A lower bound from overlapping impurity models for a 12-site piece of the triangular lattice in the Hubbard model

The sites, with one orbital each, lie on a triangular grid:

 1   2   3   4   5   6
   7       8   9      10
                11  12

The 16 nearest-neighbour bonds are 1–2–3–4–5–6, 8–9, 11–12, 1–7, 2–7, 3–8, 4–8, 4–9, 5–9, 6–10, 9–11 and 10–12. The Hamiltonian is H = −t Σ hᵢⱼ + U Σ nᵢ↑nᵢ↓, where hᵢⱼ = Σσ (c†ᵢσ cⱼσ + h.c.) hops along a bond. Here t = 1 and U = 4, so energies are in units of t.

We bound E₀, the lowest energy of this finite lattice model with six electrons, by writing H as small impurity models plus free electrons.

Bounds are rounded outwards (lower ones down, upper ones up). Gaps and their percentages come from the printed numbers.

The one-electron levels are −3.130, −2.149, −1.658, −1.041, −0.726, 0.393, 0.663, 1, 1.195, 1.397, 1.896 and 2.158, so six free electrons close a shell below a gap of 0.617. The best determinant found, which breaks spin symmetry with |n↑ − n↓| up to 0.46, gives −10.959 and a Lanczos vector of spin 0 over 48,400 determinants gives E₀ ≤ −11.865. The difference, 0.906, serves as the correlation energy.

Let P be the spin-summed density matrix of free electrons at a temperature τ. For τ = 0.5, the best of seven tried for single sites, the chemical potential is −1.41 and the occupations, each rounded from its full value, are 1.94, 1.63, 1.25, 0.65, 0.41, 0.05, 0.03, 0.02, 0.01 (×2) and under 0.01 (×2). In P, site i is tied to just one other orbital, its bath fᵢ ∝ Σ Pᵢⱼcⱼ over j ≠ i. Since 4n↑n↓ = 2(n − 1)² + 2(n − 1), we take from H, for each site, the two-orbital piece 2(nᵢ − 1)² − vΣσ(c†ᵢσfᵢσ + h.c.) + a(nᵢ − 1) + b(Σσ f†ᵢσfᵢσ − 1), with fᵢ normalized. What remains has no interaction, and the lowest energies of all the parts add up to a lower bound, although the fᵢ overlap. A piece's lowest energy is taken over all electron numbers. Below, fᵢ is row i of 100P, rounded and without its smallest entries, for the first of the equivalent sites; v, a and b are tuned; and the slack is the piece's mean in the symmetry-averaged trial state less its bound.

sites | fᵢ ∝ | v | a | b | energy ≥ | slack
1, 7 | 50c₂ + 48c₇ + 14c₃ − 5c₉ − 3c₄ − 3c₅ − 2c₈ | 0.81 | 2.62 | 0.45 | −1.3499 | 0.033
2 | 50c₁ + 50c₇ + 31c₃ + 9c₈ + 7c₄ − 4c₅ − 4c₉ − 3c₁₁ − 2c₆ | 0.83 | 2.32 | 0.5 | −1.2449 | 0.048
3 | 38c₈ + 37c₄ + 31c₂ + 17c₉ + 14c₁ + 14c₇ + 7c₅ − 5c₆ − 5c₁₀ − 5c₁₂ − 3c₁₁ | 0.45 | 1.89 | −0.16 | −0.7043 | 0.095
4 | 47c₈ + 46c₉ + 37c₃ + 36c₅ + 8c₆ + 8c₁₁ + 7c₂ − 4c₁₂ − 3c₁ − 3c₇ − 3c₁₀ | 0.88 | 2.57 | 0.51 | −1.4208 | 0.053
5 | 38c₉ + 36c₄ + 32c₆ + 18c₈ + 13c₁₀ + 8c₁₁ + 7c₃ − 4c₂ − 3c₁ − 3c₇ + 2c₁₂ | 0.41 | 2.31 | 0.2 | −0.6704 | 0.039
6 | 36c₁₀ + 32c₅ + 15c₁₂ + 9c₉ + 8c₄ − 5c₃ − 4c₈ + 3c₁₁ − 2c₂ | 0.35 | 2.37 | 0.16 | −0.6317 | 0.030
8 | 47c₄ + 38c₃ + 37c₉ + 18c₅ + 9c₂ + 7c₁₁ − 6c₁₀ − 4c₆ − 3c₁₂ − 2c₁ − 2c₇ | 0.61 | 2.54 | 0.32 | −1.0499 | 0.054
9 | 46c₄ + 38c₅ + 37c₈ + 29c₁₁ + 17c₃ + 10c₁₂ + 9c₆ − 5c₁ − 5c₇ − 4c₂ | 0.67 | 2.36 | 0.36 | −1.0408 | 0.042
10 | 37c₁₂ + 36c₆ + 15c₁₁ + 13c₅ − 6c₈ − 5c₃ − 3c₄ | 0.49 | 2.41 | 0.25 | −0.8265 | 0.048
11 | 35c₁₂ + 29c₉ + 15c₁₀ + 8c₄ + 8c₅ + 7c₈ − 3c₂ − 3c₃ + 3c₆ | 0.25 | 2.27 | 0.11 | −0.4533 | 0.025
12 | 37c₁₀ + 35c₁₁ + 15c₆ + 10c₉ − 5c₃ − 4c₄ − 3c₈ + 2c₅ | 0.49 | 2.42 | 0.24 | −0.8322 | 0.040

The 12 pieces add up to at least −11.5746. H's one-body matrix less theirs has eigenvalues e = −4.190, −3.208, −3.174, −3.171, −3.168, −3.020, −2.920, −2.827, −2.202, −1.879, −1.289 and −1.042, and the remainder is Σ e(n − 1) over those orbitals, plus (U/2)(6 − 12) = −12. With 6 electrons Σ e(n − 1) is at least 10.946, so E₀ ≥ −12 + 10.946 − 11.5746 = −12.6286. The 12 pieces' slacks add up to 0.540, which is 71% of the 0.7636 between this and the upper bound. The pieces take so much hopping that the gap at the Fermi level shrinks from 0.617 to almost nothing in the remainder.

With P unrounded, τ sets how far the baths reach. A piece can also be a bond with its baths (orthogonalized to it and each other), any one-body terms and tuned shares of U. Each bound is found and verified in about 0.3 s for sites and 2.1 s for bonds, and gaps are shares of the correlation energy.

τ | neighbours' share of Σ Pᵢⱼ², i ≠ j | E₀ ≥ from 12 sites | gap | E₀ ≥ from 16 bonds | gap
0.1 | 76% | −12.669 | 89% | −12.318 | 50%
0.2 | 81% | −12.658 | 88% | −12.300 | 48%
0.3 | 86% | −12.639 | 85% | −12.288 | 47%
0.5 | 91% | −12.617 | 83% | −12.295 | 47%
0.7 | 94% | −12.621 | 83% | −12.299 | 48%
1 | 96% | −12.655 | 87% | −12.318 | 50%
2 | 99% | −12.692 | 91% | −12.370 | 56%

Without baths, the bounds and gaps are −13.874 (222%) for sites, −13.569 (188%) for bonds, −12.839 (108%) for triples and −12.425 (62%) for connected sets of four. At best, −12.288 ≤ E₀ ≤ −11.865. At other U, the best of those temperatures give:

U | best determinant | E₀ ≤ | τ | E₀ ≥ from sites | gap | τ | E₀ ≥ from bonds | gap
0.5 | −13.4763 | −13.5002 | 0.1 | −13.5375 | 156% | 0.1 | −13.5174 | 72%
1 | −13.081 | −13.172 | 0.1 | −13.291 | 131% | 0.1 | −13.229 | 63%
2 | −12.297 | −12.630 | 0.1 | −12.969 | 102% | 0.1 | −12.801 | 51%
8 | −9.404 | −11.023 | 1 | −12.198 | 73% | 1 | −11.809 | 49%